Freezing one spin at a time: a lower bound for a 10-site piece of the square lattice in the attractive Hubbard model

The sites, with one orbital each, lie on a square grid:

 1   2   3   4
 5   6   7   8   9
            10

The 12 nearest-neighbour bonds are 1–2–3–4, 5–6–7–8–9, 1–5, 2–6, 3–7, 4–8 and 8–10. The Hamiltonian is H = −t Σ hᵢⱼ + U Σ nᵢ↑nᵢ↓, where hᵢⱼ = Σσ (c†ᵢσ cⱼσ + h.c.) hops along a bond. Here t = 1 and U = −4, so energies are in units of t.

We bound E₀, the lowest energy of this finite lattice model with eight electrons, from below using only 10×10 matrices.

Bounds are rounded outwards (lower ones down, upper ones up), unless marked “about”. Gaps and percentages come from the printed numbers.

The one-electron levels are ±2.692, ±1.882, ±0.954, ±0.547 and 0 (twice), so eight free electrons close a shell below a gap of 0.547. Minimizing the one-body part and the interaction separately gives about −28.15. From above, the best determinant found gives −21.164 and a Lanczos vector of spin 0 over 44,100 determinants gives E₀ ≤ −21.882, a correlation energy of 0.718.

Every multiplet has a state with four electrons of each spin. Write H = H↑ + H↓, where H↑ has the up spins' one-body terms and half of the interaction. The down electrons don't move in H↑ (a Falicov–Kimball model), so its minimum is found by freezing them on four sites, lowering those by 2, and filling the lowest four levels. H↓ has the same minimum. There are 210 patterns, in 154 symmetry classes, and all were bounded in interval arithmetic in <0.01 s. These are the lowest eight and the highest two. A bond is cut if just one of its ends holds a frozen electron.

frozen on | equivalent patterns | bonds cut | moving electrons there | energy ≥
{1, 3, 6, 8} | 1 | 12 | 3.21 | −11.5253
{2, 5, 7, 8} | 1 | 10 | 3.18 | −11.2140
{3, 5, 6, 8} | 1 | 10 | 3.17 | −11.1693
{2, 3, 5, 8} | 1 | 10 | 3.24 | −11.1552
{1, 4, 6, 8} | 1 | 9 | 3.11 | −11.1486
{1, 3, 7, 8} | 1 | 8 | 3.03 | −11.1436
{1, 3, 6, 9} | 2 | 9 | 3.11 | −11.0949
{3, 5, 7, 8} | 1 | 8 | 3.06 | −11.0930
{1, 5, 9, 10} | 1 | 4 | 2.69 | −10.3672
{3, 7, 9, 10} | 1 | 6 | 2.80 | −10.3649

With {1, 3, 6, 8} frozen, the filled levels are −3.872, −3.131, −2.382 and −2.140, and the next is 0.000. No pattern cuts more than its 12 bonds. Before rounding, the filled levels add up to the table's first energy, so E₀ ≥ 2×(−11.5253) = −23.0506. That closes 81% of the distance from −28.15 to the upper bound and leaves 163% of the correlation energy.

Nothing yet makes the frozen and the moving electrons share one density, as the two spins do at Sᶻ = 0 in any multiplet. Adding Σ wᵢ(nᵢ↑ − nᵢ↓) to H↑ and subtracting it from H↓ leaves H unchanged, and keeps the halves mirror images. A moving electron now pays wᵢ and a frozen one −wᵢ. The table gives mean densities per spin and site for the pattern above, each rounded on its own, and tuned values of w, with w₁ = 0.

equivalent sites | frozen | moving | trial state | w
1 | 1 | 0.84 | 0.63 | 0
2 | 0 | 0.17 | 0.29 | 0.24
3 | 1 | 0.80 | 0.64 | 0.03
4 | 0 | 0.13 | 0.25 | 0.64
5 | 0 | 0.15 | 0.30 | 0.3
6 | 1 | 0.82 | 0.63 | −0.01
7 | 0 | 0.17 | 0.33 | 0.25
8 | 1 | 0.75 | 0.64 | 0.29
9, 10 | 0 | 0.08 | 0.14 | 0.97

lowest patterns now | bonds cut | filled levels' sum ≥ | Σw over the pattern | energy ≥
{1, 3, 6, 8} | 12 | −10.9498 | 0.31 | −11.2598
{4, 5, 7, 9} | 8 | −9.0994 | 2.16 | −11.2594
{2, 4, 5, 9} | 8 | −9.1082 | 2.15 | −11.2582
{2, 5, 7, 9} | 9 | −9.4979 | 1.76 | −11.2579
{2, 4, 5, 7} | 10 | −9.8273 | 1.43 | −11.2573
{4, 7, 8, 9} | 4 | −9.1061 | 2.15 | −11.2561

So E₀ ≥ 2×(−11.2598) = −22.5196, and the gap shrinks by 45%, to 89% of the correlation energy. For other U and electron numbers N the same steps give:

U | N | a lowest pattern at w = 0 | bonds cut | E₀ ≥ | with tuned w | E₀ ≤ (determinant)
0.5 | 8 | {4, 5, 9, 10} | 6 | −11.615 | −11.356 | −11.294
2 | 8 | {4, 5, 9, 10} | 6 | −10.358 | −9.678 | −8.851
4 | 8 | {4, 5, 9, 10} | 6 | −9.284 | −8.468 | −6.816
8 | 8 | {4, 5, 9, 10} | 6 | −8.199 | −7.413 | −4.948
16 | 8 | {1, 5, 9, 10} | 4 | −7.427 | −6.869 | −4.574
−4 | 2 | {8} | 4 | −6.807 | −6.612 | −5.981
−4 | 4 | {2, 8} | 7 | −13.121 | −12.579 | −11.616
−4 | 6 | {3, 6, 8} | 10 | −18.225 | −17.710 | −16.479
−4 | 10 | {2, 4, 5, 7, 9} | 11 | −26.675 | −26.675 | −24.815
−4 | 12 | {2, 4, 5, 7, 9, 10} | 12 | −31.051 | −30.520 | −29.164
−4 | 14 | {1, 2, 4, 5, 7, 9, 10} | 10 | −34.225 | −33.710 | −32.479